Sums of squares for the gap of a qubit chain with a matrix-product ground state

On an infinite chain with the states |0⟩, |1⟩, Ω has amplitudes ⋯A(s₁)A(s₂)⋯, where
A(0) = [[2,2], [−1,2]]
A(1) = [[2,−2], [−2,−1]]
In H = Σhᵢ, each h projects 3 adjacent sites on the kernel of their density matrix in Ω. Bound the bulk gap Δ.

All bounds are rounded outwards (lower ones down, upper ones up). The percentage width comes from the printed bounds, as does the percentage after “at least”, which is rounded down.

The entries of A(s₁)A(s₂)A(s₃) give the 3-site states that occur in Ω:
(1,1): −4|000⟩ − 12|001⟩ + 6|010⟩ + 12|011⟩ + 12|100⟩ + 12|101⟩ + 18|110⟩ + 20|111⟩
(1,2): 20|000⟩ − 12|001⟩ − 12|010⟩ + 6|011⟩ + 12|100⟩ − 12|101⟩ + 12|110⟩ − 14|111⟩
(2,1): −10|000⟩ − 12|001⟩ − 12|010⟩ − 12|011⟩ + 6|101⟩ − 9|110⟩ − 14|111⟩
(2,2): −4|000⟩ + 6|001⟩ − 12|010⟩ + 12|011⟩ − 18|100⟩ + 12|101⟩ + 6|110⟩ − |111⟩
They span 4 of 8 dimensions. Products of length 2 span all 2×2 matrices and 3 sites have exactly 4 zero-energy states. So on any longer stretch those differ only by their end indices, and Ω is the infinite chain's only one. The range of h is the orthogonal complement, spanned by these vectors:
|001⟩ − 4|011⟩ − |100⟩ + 4|110⟩
6|000⟩ + 2|001⟩ − 2|011⟩ + 2|100⟩ + 7|101⟩ − 2|110⟩
3|000⟩ − 5|001⟩ − 2|010⟩ − 4|011⟩ − 6|100⟩ − 3|101⟩ + 6|111⟩
7|001⟩ − 10|010⟩ − 4|011⟩ + 6|100⟩ + 6|111⟩

The transfer map E(X) = ΣA(s)XA(s)ᵀ is [[8,0,0,8], [−6,2,2,6], [−6,2,2,6], [5,0,0,5]] on X₁₁,X₁₂,X₂₁,X₂₂. From x²(x − 4)(x − 13) = 0 its top eigenvalue is λ = 13, with left eigenvector L = diag(1, 1) and right R = [[8,−2], [−2,5]]. The next in modulus is 4, so the correlation length is 0.848.

One site has density matrix [[72,24], [24,97]]/169. A single mode Σₓe^(ikx)(Oₓ − ⟨O⟩)Ω is orthogonal to Ω, so Δ is at most its energy f/S, where f and S are the Fourier sums over all x of ⟨O₀†HOₓ⟩ and of the connected Cₓ = ⟨O₀†Oₓ⟩. Cₓ and S come from unrounded values. Leaving out each O that repeats a bound:
O | ⟨O⟩ | C₀, C₁, C₂ | f | k | S | Δ ≤
|0⟩⟨0| | 72/169 | 0.245, 0.0315, 0.0202 | 0.448 + 0.0461 cos k + 0.0193 cos 2k | 0 | 0.366 | 1.41
|0⟩⟨1| | 24/169 | 0.554, 0.0454, 0.0113 | 1.07 + 0.00339 cos k + 0.000582 cos 2k | 0 | 0.677 | 1.59
|1⟩⟨0| | 24/169 | 0.406, 0.0454, 0.0113 | 0.755 − 0.0142 cos k − 0.000617 cos 2k | 0 | 0.529 | 1.40
Optimizing a plane wave of one tensor B that replaces the A's on 1, 2, 3, 4, 5, 6 sites (4, 8, 16, 32, 64, 128 parameters, 0.08 s) gives Δ ≤ 0.43692, 0.43684, 0.43683, 0.43682, 0.43682, 0.43682 at k = 0.

A short certificate, checked exactly, is M = 0.5{h₁,h₂} + 0.5{h₂,h₃} + {h₁,h₃} + 0.15h₁ + 0.3h₂ + 0.16h₃ ≥ 0, with h² = h. The anticommutators have total weight 1 at each distance up to 2, as in H², and farther terms commute and have products ≥ 0. So the translates of M add up to at most H² − 0.39H, and Δ ≥ 0.39.

Lower bounds. Let εₘ be the least nonzero level of m consecutive terms with open ends. Terms more than 2 apart commute, so their products are ≥ 0, and ‖h‖ ≤ 1. Squaring the block and adding its translates, as Knabe did, then gives Δ ≥ (mεₘ − 2²)/(m − 2), which no length below makes positive. More flexibly, a semidefinite program makes Σᵢⱼhᵢhⱼ/(m − |i − j|) − γΣhᵢ/m + Y⊗1 − 1⊗Y ≥ 0 on the block, where Y acts on the excited states of m − 1 terms, within each class of strings that they connect. Over all translates Y cancels and only distant products are missing, so H² ≥ γH and Δ ≥ γ.
m | largest matrix | εₘ ≥ | unknowns in Y | γ | seconds
3 | 32 | 0.5696 | 78 | 0.4342 | 0.02
4 | 64 | 0.5195 | 406 | 0.43623 | 0.1
5 | 128 | 0.4936 | 1830 | 0.43665 | 2
6 | 256 | 0.4785 | – | not run | 0.04
7 | 512 | 0.4690 | – | not run | 0.2

What mattered at m = 5. Each version of that inequality is limited by a worst block state (uncertified), whose products at distance 0, 1, … add up to about the best γ, in units of its energy. With Y = 0 it has 9, 25, 32, 25, 9% of its energy on successive terms, whereas Y forces equal shares.
version | products by distance | γ
Y = 0 | 1.000, −0.634, 0.001, 0.0001, ≈0 | 0.367
no products beyond distance 2 | 1.000, −0.567, 0.002 | 0.4346
full | 1.000, −0.565, 0.001, 0.0002, 0.0001 | 0.43665

So 0.43665 ≤ Δ ≤ 0.43682, a width of 0.039% of the upper bound. The level ε₇ exceeds Δ by at least 7.3%. A ring of 14 sites has gap 0.43682 (uncertified).